Rydberg blockade on a 19-site fragment of the face-centred cubic lattice, at detuning Δ = 0

Among 19 atoms, the blockaded pairs are 1–3, 1–7, 1–8, 1–10, 2–6, 2–8, 3–5, 3–7, 3–9, 3–10, 3–12, 4–11, 4–13, 5–9, 5–11, 5–12, 6–8, 7–9, 7–10, 7–14, 7–15, 8–10, 8–15, 9–11, 9–12, 9–16, 10–12, 10–15, 11–13, 11–16, 12–16, 12–17, 14–15, 15–19, 16–17, 16–18. No such pair may be doubly excited. In units of half the Rabi frequency, H = −Σ σˣᵢ − Δk on the allowed configurations, where k counts excited atoms and Δ = 0. Bound the lowest energy E₀.

Bounds, including those on Hψ/ψ, ⟨k⟩ and the cliques' levels, are rounded outwards (lower ones down, upper ones up). Widths come from the printed bounds.

Keeping the blockade only inside the cliques {1,3,7,10}, {2,6,8}, {4,13}, {5,9,11}, {12,16,17}, {14}, {15,19}, {18} enlarges the space, which can only lower the energy. Each clique is then a superatom whose drive grows as √size, with lowest level −√4 = −2, −√3 > −1.733, −√2 > −1.415 and −√1 = −1, so E₀ ≥ −2 − 3×1.733 − 2×1.415 − 2×1 = −12.029.

Off-diagonal elements are ≤ 0, so E₀ ≥ min Hψ/ψ for any ψ > 0 (Barta). The N(k) configurations with k excitations leave at most F(k) atoms free to be excited. Take ψ = 0.61ᵏ. Then Hψ/ψ (last column) is lowest for an excited set that leaves the most free:
k | N | such a set | its free atoms | F | −k/0.61 − 0.61F ≥
0 | 1 | {} | {1…19} | 19 | −11.59
1 | 19 | {18} | {1…15,17,19} | 17 | −12.01
2 | 135 | {14,19} | {1…6,8…13,16,17,18} | 15 | −12.43
3 | 470 | {14,18,19} | {1…6,8…13,17} | 13 | −12.85
4 | 882 | {14,17,18,19} | {1…6,8,9,10,11,13} | 11 | −13.27
5 | 913 | {2,14,17,18,19} | {1,3,4,5,9,10,11,13} | 8 | −13.08
6 | 508 | {1,2,14,17,18,19} | {4,5,9,11,13} | 5 | −12.89
7 | 141 | {1,2,4,14,17,18,19} | {5,9} | 2 | −12.7
8 | 16 | {1,2,4,5,14,17,18,19} | {} | 0 | −13.12
So this ψ gives E₀ ≥ −13.27. From above, ψ = 0.6ᵏ weights the rows by N×0.36ᵏ ≈ 1, 6.84, 17.5, 21.9, 14.8, 5.52, 1.11, 0.110, 0.00451. The unrounded weights give ⟨k⟩ ≥ 2.934, so E₀ ≤ −(2/0.6)⟨k⟩ ≤ −9.78.

Now let ψ be any function of k. Barta gives E₀ ≥ −12.95 if every ratio r(k) = ψ(k+1)/ψ(k) has F(k)r(k) ≤ 12.95 − k/r(k−1). Rounding each down:
  r(0) = 12.95/19 → 0.681
  r(1) = (12.95 − 1/0.681)/17 → 0.675
  r(2) = (12.95 − 2/0.675)/15 → 0.665
  r(3) = (12.95 − 3/0.665)/13 → 0.649
  r(4) = (12.95 − 4/0.649)/11 → 0.616
  r(5) = (12.95 − 5/0.616)/8 → 0.604
  r(6) = (12.95 − 6/0.604)/5 → 0.603
  r(7) = (12.95 − 7/0.603)/2 → 0.67
and finally 12.95 − 8/0.67 ≈ 1.0 ≥ 0. This is a tridiagonal eigenproblem with squared off-diagonals (k+1)F(k) = 19, 34, 45, 52, 55, 48, 35, 16. Rayleigh's upper bound replaces F(k) by its mean (k+1)N(k+1)/N(k), giving 19, 2²×135/19 ≈ 28.4, 3²×470/135 ≈ 31.3, 4²×882/470 ≈ 30.0, 5²×913/882 ≈ 25.9, 6²×508/913 ≈ 20.0, 7²×141/508 ≈ 13.6, 8²×16/141 ≈ 7.26.

Or each excited atom brings its own factor:
atoms | neighbours | factor | true occupation ≈
18, 19 | 18: {16} | 0.9 | 0.44
2, 4, 6, 13 | 2: {6,8} | 0.6 | 0.22
14, 17 | 14: {7,15} | 0.82 | 0.39
1, 5 | 1: {3,7,8,10} | 0.6 | 0.20
8, 11 | 8: {1,2,6,10,15} | 0.52 | 0.05
15, 16 | 15: {7,8,10,14,19} | 0.43 | 0.03
3 | 3: {1,5,7,9,10,12} | 0.36 | 0.05
7, 12 | 7: {1,3,9,10,14,15} | 0.38 | 0.04
9, 10 | 9: {3,5,7,11,12,16} | 0.6 | 0.13
Of the 3085 configurations, none is worse than the first of these three:
  {7,8,11,12,18,19} excited, none free: −2/0.38 − 2/0.52 − 2/0.9 ≥ −11.332
  {1,2,11,12,14,18,19} excited, none free: −2/0.6 − 1/0.52 − 1/0.38 − 1/0.82 − 2/0.9 ≥ −11.330
  {2,4,9,10,14,17,18,19} excited, none free: −4/0.6 − 2/0.82 − 2/0.9 ≥ −11.328
So E₀ ≥ −11.332, against −13.27 with one factor.

Barta's and Rayleigh's bounds, each optimized separately, with parameters counted after symmetry and widths relative to the 10.3216 that driving provably gains:
  ψ(k), from the two tridiagonal eigenvalues (8 parameters): [−12.9418, −9.8099], 30%
  a factor per excited atom (9 parameters): [−11.2905, −10.3031], 9.6%
  × a function of k (16 parameters, 0.1 s): [−10.9669, −10.3063], 6.4%
  × a factor per free atom (22 parameters, 0.3 s): [−10.4597, −10.3206], 1.3%
  × second-neighbour pair factors (44 parameters, 0.6 s): [−10.3806, −10.3211], 0.58%
  eigenvector (all 3085 configurations): [−10.3217, −10.3216]

Eigenvectors also give E₀ ≥ −9.5025 at Δ = −0.25 and −11.2468 at 0.25. By concavity in Δ, the ground state's ⟨k⟩ lies between 4(10.3216 − 9.5025) = 3.2764 and 4(11.2468 − 10.3216) = 3.7008.